Order of two Bloch levels at Γ in a simple cubic lattice with space group P4₂32

A particle in the infinite continuum has H = −∇² + V, with

V = −0.6 C₁ + 0.2 C₂ + 0.1 C₃
C₁ = sin x sin y sin z
C₂ = cos 2x cos y − cos 2x cos z + cyclic
C₃ = cos(2x + 2y) + cos(2x − 2y) + cyclic

Lengths are in units of a/2π and energies of (2πħ/a)²/2m, for a cube of side a. Reciprocal vectors G = (h, j, l) have integer entries, and |G|² = h² + j² + l².

At Bloch vector k = (0, 0, 0), sector A is even under (x, y, z) → (−y, −z, x), and odd under (−z + π, y + π, x + π). Sector B is even under (−z + π, −y + π, −x + π), and odd under (z + π, y + π, −x + π). Bound their lowest levels, E_A and E_B, and Δ = E_B − E_A. “+ cyclic” adds the two images, under x → y → z → x, of all the terms before it in its sum.

Bounds are rounded outwards (lower ones down, upper ones up), and each term in a sum's upper bound is rounded up. Percentages and bounds on Δ come from the printed numbers.

Term by term V ≥ −(0.6×1 + 0.2×6 + 0.1×6) = −2.4, and subdividing the cell proves V ≥ v = −1.01.

Sector A has symmetrized waves of kinetic energy 1, 3, 5, …, of which six are needed.

function | kinetic energy t | mean square
f₁ = cos x + cos y + cos z | 1 | 3/2
f₂ = cos 2x cos y + cos 2x cos z + cyclic | 5 | 3/2
f₃ = sin 2x sin y sin z + cyclic | 6 | 3/8
f₄ = cos 2x cos 2y cos z + cyclic | 9 | 3/8
f₅ = cos 3x cos y − cos 3x cos z + cyclic | 10 | 3/2
f₆ = cos 3x cos 2y + cos 3x cos 2z + cyclic | 13 | 3/2

C₁f₁ = (1/2) f₃
C₂f₁ = (1/2) f₅
C₃f₁ = f₂ + 2 f₄ + f₆
Vf₁ = 0.1 f₂ − 0.3 f₃ + 0.2 f₄ + 0.1 f₅ + 0.1 f₆

So f₁ has energy θ = 1, and squared couplings (after normalization) w₂ = 0.1² = 0.01, w₃ = 0.3²/4 = 0.0225, w₄ = 0.2²/4 = 0.01, w₅ = 0.1² = 0.01 and w₆ = 0.1² = 0.01. W = V − v is nonnegative with mean 1.01 in f₁, so Cauchy–Schwarz gives W ≥ |Wf₁⟩⟨Wf₁|/⟨f₁, Wf₁⟩ (Aronszajn). This rank-one term lifts the lowest level of −∇² + v from −0.01 to at least E, for any E between that and the next level, 1.99, at which Σ w/(t + v − E) ≤ 1.01²/(E + 0.01) − 1.01. At E = 0.987 the left side is 0.01/3.003 + 0.0225/4.003 + 0.01/7.003 + 0.01/8.003 + 0.01/11.003 ≤ 0.0034 + 0.0057 + 0.0015 + 0.0013 + 0.0010 = 0.0129 and the right is at least 0.0131, so E_A ≥ 0.987. V averages 0.05 in f₃, so f₁ + u f₃ has energy (1 − 0.15 u + 1.5125 u²)/(1 + 0.25 u²), and u = 0.059 gives E_A ≤ 0.996.

Sector B starts at t = 1, 2, 2, …, of which ten are needed.

function | t | mean square
g₁ = sin y | 1 | 1/2
g₂ = cos x sin y − sin y cos z | 2 | 1/2
g₃ = sin x sin z | 2 | 1/4
g₄ = cos 2x sin y + sin y cos 2z | 5 | 1/2
g₅ = cos 2x sin y cos z − cos x sin y cos 2z | 6 | 1/4
g₆ = sin x cos 2y sin z | 6 | 1/8
g₇ = cos 2x sin 2y − sin 2y cos 2z | 8 | 1/2
g₈ = cos 2x sin y cos 2z | 9 | 1/8
g₉ = cos x sin 3y − sin 3y cos z | 10 | 1/2
g₁₀ = cos 2x sin 3y + sin 3y cos 2z | 13 | 1/2

C₁g₁ = (1/2) g₃ − (1/2) g₆
C₂g₁ = (1/2) g₂ − g₅ + (1/2) g₇ − (1/2) g₉
C₃g₁ = −g₄ + 2 g₈ + g₁₀
Vg₁ = 0.1 g₂ − 0.3 g₃ − 0.1 g₄ − 0.2 g₅ + 0.3 g₆ + 0.1 g₇ + 0.2 g₈ − 0.1 g₉ + 0.1 g₁₀

Here θ = 1, and w₂ = 0.1² = 0.01, w₃ = 0.3²/2 = 0.045, w₄ = 0.1² = 0.01, w₅ = 0.2²/2 = 0.02, w₆ = 0.3²/4 = 0.0225, w₇ = 0.1² = 0.01, w₈ = 0.2²/4 = 0.01, w₉ = 0.1² = 0.01 and w₁₀ = 0.1² = 0.01. Now W has mean 1.01, and E = 0.77 lies between −0.01 and 0.99. The sum is 0.055/0.22 + 0.01/3.22 + 0.0425/4.22 + 0.01/6.22 + 0.01/7.22 + 0.01/8.22 + 0.01/11.22 ≤ 0.250 + 0.004 + 0.011 + 0.002 + 0.002 + 0.002 + 0.001 = 0.272, against 1.01²/0.78 − 1.01 ≥ 0.297, so E_B ≥ 0.77. V averages 0.05 in g₃, so g₁ + u g₃ has energy (1 − 0.3 u + 1.025 u²)/(1 + 0.5 u²), and u = 0.27 gives E_B ≤ 0.96.

So far −0.226 ≤ Δ ≤ −0.027, which already puts B lower. Now let P project on a sector's n functions of least kinetic energy, listed above or not. Ritz's upper bound ignores the rest. Schur's lower bound keeps the couplings to them, but lowers V to −1.01 among them. Aronszajn's lowers W = V + 1.01 ≥ 0 to WP(PWP)⁻¹PW, and also bounds the second level, which Temple's inequality needs.

sector | n | Ritz (upper) | Schur | Aronszajn | Temple | (upper − best lower)/splitting | time
A | 1 | 1.000 | 0.987 | 0.987 | 0.936 | 24% | 3 ms
A | 3 | 0.9976 | 0.9881 | 0.9882 | 0.9727 | 18% | 2 ms
A | 7 | 0.99068 | 0.98983 | 0.98983 | 0.98635 | 1.6% | 3 ms
A | 16 | 0.9899094 | 0.9899070 | 0.9899070 | 0.9898863 | 0.0045% | 3 ms
A | 37 | 0.98990719 | 0.98990717 | 0.98990717 | 0.98990711 | 3.7×10⁻⁵% | 6 ms
B | 1 | 1.00 | 0.75 | 0.78 | no bound | 412% | 4 ms
B | 3 | 0.950 | 0.933 | 0.934 | 0.856 | 30% | 3 ms
B | 7 | 0.948 | 0.934 | 0.934 | 0.871 | 26% | 4 ms
B | 16 | 0.9389 | 0.9363 | 0.9363 | 0.9139 | 4.9% | 5 ms
B | 38 | 0.936561 | 0.936548 | 0.936548 | 0.936334 | 0.024% | 9 ms
B | 87 | 0.93654896 | 0.93654873 | 0.93654873 | 0.93654209 | 0.00043% | 22 ms

Hence −0.05335846 ≤ Δ ≤ −0.05335821, and B is lower. Among all the levels at this k (uncertified), E_A is band 7 and E_B is shared by bands 2 to 4.

First-order perturbation theory gives Δ = 0, missing the splitting. Second order gives 1 − 0.01/4 − 0.0225/5 − 0.01/8 − 0.01/9 − 0.01/12 ≈ 0.989806 for A, which is provably too low, by about 0.19% of |Δ|. For B it gives 1 − 0.055/1 − 0.01/4 − 0.0425/5 − 0.01/7 − 0.01/8 − 0.01/9 − 0.01/12 ≈ 0.929377, which is provably too low, by about 13% of |Δ|.

Against E_A ≈ 0.9899072, at n = 7 the Ritz value, 0.9906716, is 0.0007644 too high and the Schur bound, 0.9898310, is 0.0000762 too low. The omitted part of the state has mean kinetic energy 13 and mean potential 0.1 (uncertified), where the bound assumes −1.01. Giving every omitted function the least of their kinetic energies, 11, makes the Schur bound 0.9896414, which multiplies its error by 3.5. Using the floor −2.4 instead makes the Schur bound 0.9897095, which multiplies its error by 2.6.